Two qubits with XY exchange, and two modes with rotating-wave coupling

With Pauli matrices X, Y, Z and untruncated oscillators a and b, in units of a's quantum,
H = 0.5(Z₁ + Z₂) − 0.25(X₁X₂ + Y₁Y₂) + a†a + 1.5b†b + [(0.6(X₁ − X₂) − 0.6i(Y₁ − Y₂))a† + h.c.] + [(0.4(X₁ + X₂) − 0.4i(Y₁ + Y₂))b† + h.c.].
Bound the ground energy E from below, by sums of squares and by constraints on the ground state's moments.

Bounds are rounded outwards (lower ones down, upper ones up). Gaps and percentages come from the printed numbers.

H is real and commutes with Z₁Z₂(−1)^(a†a + b†b) and the relabelling (2 → 1, 1 → 2, a → −a). A Ritz state with up to 2 quanta gives E ≤ −1.82689289, which is S ≈ 0.827 below the uncoupled level at −1.000. Dropping the squares A†A with A = 0.6(X₁ − X₂) − 0.6i(Y₁ − Y₂) + a and 1.5A†A with A = (4/15)(X₁ + X₂) − (4/15)i(Y₁ + Y₂) + b leaves −28/15 − (13/30)(Z₁ + Z₂) + (77/300)(X₁X₂ + Y₁Y₂), so E ≥ −2.7334, a gap of 1.1 S.

Any other squares A†A may be dropped too, if what remains acts on the qubits alone. Letting A combine a, a†, b, b† and qubit operators of the same symmetry gives −2.2028, closing 59% of that gap. Further terms in A, the best pair first, with the runners-up in brackets:
Z₁Z₂b and Z₁Z₂b†: −2.1701, 62% closed (in their place, the pair with X₁X₂b would reach about −2.2020 and that with Y₁Y₂b −2.2020).
(Z₁b − Z₂b) and (Z₁b† − Z₂b†): −2.1199, 68% closed (in their place, the pair with (Z₁b + Z₂b) would reach about −2.1404 and that with (i(X₁Y₂b − Y₁X₂b)) −2.1639).
(Z₁b + Z₂b) and (Z₁b† + Z₂b†): −2.0934, 71% closed (in their place, the pair with Z₁Z₂a would reach about −2.1105 and that with (i(X₁Y₂b − Y₁X₂b)) −2.1197).
Z₁Z₂a and Z₁Z₂a†: −2.0859, 71% closed (in their place, the pair with X₁X₂a would reach about −2.0929 and that with Y₁Y₂a −2.0929).
(Z₁a + Z₂a) and (Z₁a† + Z₂a†): −1.82721, 99.97% closed (in their place, the pair with X₁X₂a would reach about −2.01584 and that with Y₁Y₂a −2.01584).

Pruned and rounded, such a certificate is H = R + Σ Qᵢⱼvᵢ†vⱼ, with Q positive semidefinite and given by its lower triangle:
v = (X₁ − X₂, i(Y₁ − Y₂), X₁Z₂ − Z₁X₂, i(Y₁Z₂ − Z₁Y₂), a, a†),
Q = [0.372; −0.199, 0.372; −0.006, −0.027, 0.005; −0.027, −0.006, 0.003, 0.005; 0.504, −0.504, 0.018, −0.018, 0.891; 0.096, 0.096, −0.018, −0.018, 0, 0.109].
v = (X₁ + X₂, i(Y₁ + Y₂), X₁Z₂ + Z₁X₂, i(Y₁Z₂ + Z₁Y₂), b, b†, Z₁Z₂b, Z₁Z₂b†),
Q = [0.066; −0.024, 0.066; 0.008, 0.033, 0.066; 0.033, 0.008, −0.024, 0.066; 0.178, −0.178, −0.022, 0.022, 0.726; 0.022, 0.022, 0.022, 0.022, 0, 0.024; 0.022, −0.022, −0.178, 0.178, −0.023, 0, 0.726; 0.022, 0.022, 0.022, 0.022, 0, 0.023, 0, 0.024].
Expanding reproduces H's terms with oscillators, for example:
X₁a: 0.504 + 0.096 = 0.6
iY₁a: 0.504 + 0.096 = 0.6
X₁b: 0.178 + 0.022 + 0.178 + 0.022 = 0.4
iY₁b: 0.178 + 0.022 + 0.178 + 0.022 = 0.4
a†a: 0.891 + 0.109 = 1
b†b: 0.726 + 0.024 + 0.726 + 0.024 = 1.5
X₁Z₂a: 0.018 − 0.018 = 0
iY₁Z₂a: 0.018 − 0.018 = 0
X₁Z₂b: −0.022 + 0.022 − 0.022 + 0.022 = 0
iY₁Z₂b: −0.022 + 0.022 − 0.022 + 0.022 = 0
What remains is R = −2.193 + 0.004(Z₁ + Z₂) + 0.002Z₁Z₂, whose lowest eigenvalue gives E ≥ −2.199. This short version closes 59% of the first gap.

Allowing every A that is linear in the oscillators is the same as minimizing ⟨H⟩ over moments of degree 2 with all ⟨A†A⟩ ≥ 0, and gives −1.82689290. An eigenstate also has ⟨[H, O]⟩ = 0.
A ground state has ⟨O†[H, O]⟩ ≥ 0 as well, since O cannot lower its energy. The cases that limit the fourth moments are
O = a²: ⟨1.2(X₁a†²a − X₂a†²a) − 1.2i(Y₁a†²a − Y₂a†²a) + 2a†²a²⟩ ≤ 0.
O = ab: ⟨0.4(X₁a†b†a + X₂a†b†a) − 0.4i(Y₁a†b†a + Y₂a†b†a) + 0.6(X₁a†b†b − X₂a†b†b) − 0.6i(Y₁a†b†b − Y₂a†b†b) + 2.5a†b†ab⟩ ≤ 0.
O = b²: ⟨0.8(X₁b†²b + X₂b†²b) − 0.8i(Y₁b†²b + Y₂b†²b) + 3b†²b²⟩ ≤ 0.

With O running over the products whose commutator fits the degree, and ⟨Oᵢ†[H, Oⱼ]⟩ a positive matrix, these constraints leave the bound at −1.82689290, a gap of 1.2e-8 S, both at degree 2 (38 moments, 40 ms) and at degree 4 (157 moments, 0.5 s). The solver's residuals are bounded with the ground state's ‖aᵏψ‖ ≤ 2.4ᵏ and ‖bᵏψ‖ ≤ (16/15)ᵏ, which follow from taking those powers for O. Maximizing ⟨H⟩ under all the constraints gives E ≤ −1.53 with no trial state.

With ⟨H⟩ held below the Ritz bound, the squares and commutators of degree 4, with the limits on fourth moments, enclose these moments of the equal mixture of ground states:
moment | optimum with squares of degree 2 (uncertified) | proved
⟨Z₁⟩ | −0.069 | [−0.0690, −0.0689]
⟨X₁X₂⟩ | −0.339 | [−0.3387, −0.3386]
⟨Y₁Y₂⟩ | −0.339 | [−0.3387, −0.3386]
⟨X₁a⟩ | −0.558 | [−0.5580, −0.5579]
⟨iY₁a⟩ | −0.558 | [−0.5580, −0.5579]
⟨X₁b⟩ | −0.113 | [−0.1129, −0.1128]
⟨iY₁b⟩ | −0.113 | [−0.1129, −0.1128]
⟨a²⟩ | within 1e-4 of 0 | [−0.0001, 0.0001]
⟨a†a⟩ | 0.983 | [0.9827, 0.9828]